The order of the levels of a Woods–Saxon model of the protons in ⁷⁸Ni

In the continuum in three dimensions, H = −21∇² + V(r), in MeV and fm, with V(r) = −60/(1 + e^(1.5(r − 5.4))). The spin–orbit term −0.7(ℓ·s)V′/r is added, and so is the field of a uniformly charged ball of radius 5.4, which is 39/r outside it. The parameters are round model values. A level's label starts with its number of radial nodes plus one. In what order do the bound levels come, as 28 spin-½ particles fill them, and how short a proof does each step have?

Bounds are rounded outwards (lower ones down, upper ones up), and each staircase's heights away from the curve that it bounds, sometimes with an extra margin. Gaps between levels come from the printed numbers.

At a fixed energy ε, the reduced radial function obeys w″ = Qw, with Q = ℓ(ℓ + 1)/r² + (U − ε)/21 and U the whole potential. By Sturm's theorem its zeros count the sector's levels below ε, and raising Q can only remove zeros. So a staircase above Q can prove that one level is below ε, and a staircase below Q that the next is above. The table lists consecutive levels from a validated integration, with the running number of states. It then gives the gap to the next level, between the middles of their intervals and relative to the lower one's binding energy, a separating ε, and the fewest steps found for the two staircases, with at most 60 each and round radii.

level | E between | states | gap | ε | steps
1s1/2 | −41.60 and −41.59 | 2 | 16% | −40 | 5 + 2
1p3/2 | −34.77 and −34.76 | 6 | 4.3% | −34 | 34 + 30
1p1/2 | −33.26 and −33.25 | 8 | 19% | −30 | 10 + 7
1d5/2 | −27.02 and −27.01 | 14 | 13% | −25 | 16 + 18
1d3/2 | −23.610 and −23.609 | 18 | 2.7% | – | none found
2s1/2 | −22.980 and −22.979 | 20 | 19% | −21 | 9 + 10
1f7/2 | −18.57 and −18.56 | 28 | 28% | −16 | 14 + 18
2p3/2 | −13.383 and −13.382 | 32 | 5.1% | – | none found
1f5/2 | −12.704 and −12.703 | 38 | 12% | – | none found
2p1/2 | −11.20 and −11.19 | 40 | – | – | –
In this model the 28 particles close the 1f7/2 shell, at least 5.17 below 2p3/2.

Two of these pairs of staircases are written out below. On a step of height ±k², let a be k times its length. Then y = w′/w becomes k(y + k tanh a)/(k + y tanh a) for +k², and k(y − k tan a)/(k + y tan a) for −k². w starts at zero, and the last step adds a zero if it's entered with y < −k. A wall is an infinitely high step, which starts w at zero or ends the count. Each row gives the radius where a step ends, its height (proved in interval arithmetic), a, the new y and the zeros so far. The proof itself uses unrounded a and y.

For 2s1/2 < −21, ℓ = 0 and ℓ·s = 0, and a staircase above Q must give at least two zeros:
r | height | a | y | zeros
2.55 | −1.34 | 2.952 | −6.027 | 0
4 | −1.12 | 1.535 | 0.2257 | 1
4.4 | −0.93 | 0.3857 | −0.1516 | 1
4.8 | −0.65 | 0.3225 | −0.4492 | 1
5.1 | −0.38 | 0.1849 | −0.6536 | 1
5.5 | 0.02 | 0.05657 | −0.8738 | 1
6 | 0.49 | 0.3500 | −1.100 | 1
10 | 1.2 | 4.382 | 1.259 | 2
∞ | 1.19 | – | k ≈ 1.091 | 2

For 1f7/2 > −21, ℓ = 3 and ℓ·s = 3/2, and a staircase below Q must give no zeros:
r | height | a | y | zeros
2.05 | 1.493 | 2.505 | 1.238 | 0
2.6 | 0.411 | 0.3526 | 0.8798 | 0
3 | −0.024 | 0.06197 | 0.6435 | 0
3.4 | −0.296 | 0.2176 | 0.4147 | 0
4.8 | −0.492 | 0.9820 | −0.3371 | 0
5.1 | −0.324 | 0.1708 | −0.4848 | 0
5.4 | −0.131 | 0.1086 | −0.6139 | 0
5.8 | 0.118 | 0.1374 | −0.7500 | 0
6.4 | 0.486 | 0.4183 | −0.8256 | 0
∞ | 0.957 | – | k ≈ 0.9783 | 0

For 1f7/2 < −16, ℓ = 3 and ℓ·s = 3/2, and a staircase above Q must give at least one zero:
r | height | a | y | zeros
1.45 | wall | – | ∞ | 0
2.1 | 4.116 | 1.319 | 2.341 | 0
2.55 | 1.121 | 0.4764 | 1.419 | 0
2.9 | 0.244 | 0.1729 | 1.008 | 0
3.2 | −0.171 | 0.1241 | 0.7335 | 0
3.5 | −0.414 | 0.1930 | 0.4970 | 0
3.8 | −0.582 | 0.2289 | 0.2772 | 0
4.5 | −0.681 | 0.5777 | −0.2139 | 0
4.8 | −0.561 | 0.2247 | −0.4119 | 0
5.1 | −0.368 | 0.1820 | −0.5984 | 0
5.4 | −0.119 | 0.1035 | −0.7735 | 0
5.8 | 0.249 | 0.1996 | −0.9721 | 0
6.4 | 0.719 | 0.5088 | −1.242 | 0
∞ | 1.117 | – | k ≈ 1.057 | 1

For 2p3/2 > −16, ℓ = 1 and ℓ·s = 1/2, and a staircase below Q must give at most one zero:
r | height | a | y | zeros
0.55 | 5.03 | 1.234 | 2.659 | 0
0.84 | 1.25 | 0.3242 | 1.724 | 0
1.1 | 0.06 | 0.06369 | 1.202 | 0
1.35 | −0.49 | 0.1750 | 0.8270 | 0
1.6 | −0.81 | 0.2250 | 0.5131 | 0
1.85 | −1.01 | 0.2512 | 0.2256 | 0
2.15 | −1.16 | 0.3231 | −0.1262 | 0
2.55 | −1.28 | 0.4525 | −0.7151 | 0
4.2 | −1.37 | 1.931 | 0.9120 | 1
4.5 | −1.21 | 0.3300 | 0.4168 | 1
4.8 | −1.07 | 0.3103 | 0.07538 | 1
5 | −0.87 | 0.1865 | −0.09916 | 1
5.2 | −0.71 | 0.1685 | −0.2475 | 1
5.4 | −0.52 | 0.1442 | −0.3707 | 1
5.7 | −0.33 | 0.1723 | −0.5302 | 1
6.1 | −0.03 | 0.06928 | −0.6885 | 1
6.6 | 0.33 | 0.2872 | −0.7939 | 1
∞ | 0.65 | – | k ≈ 0.8062 | 1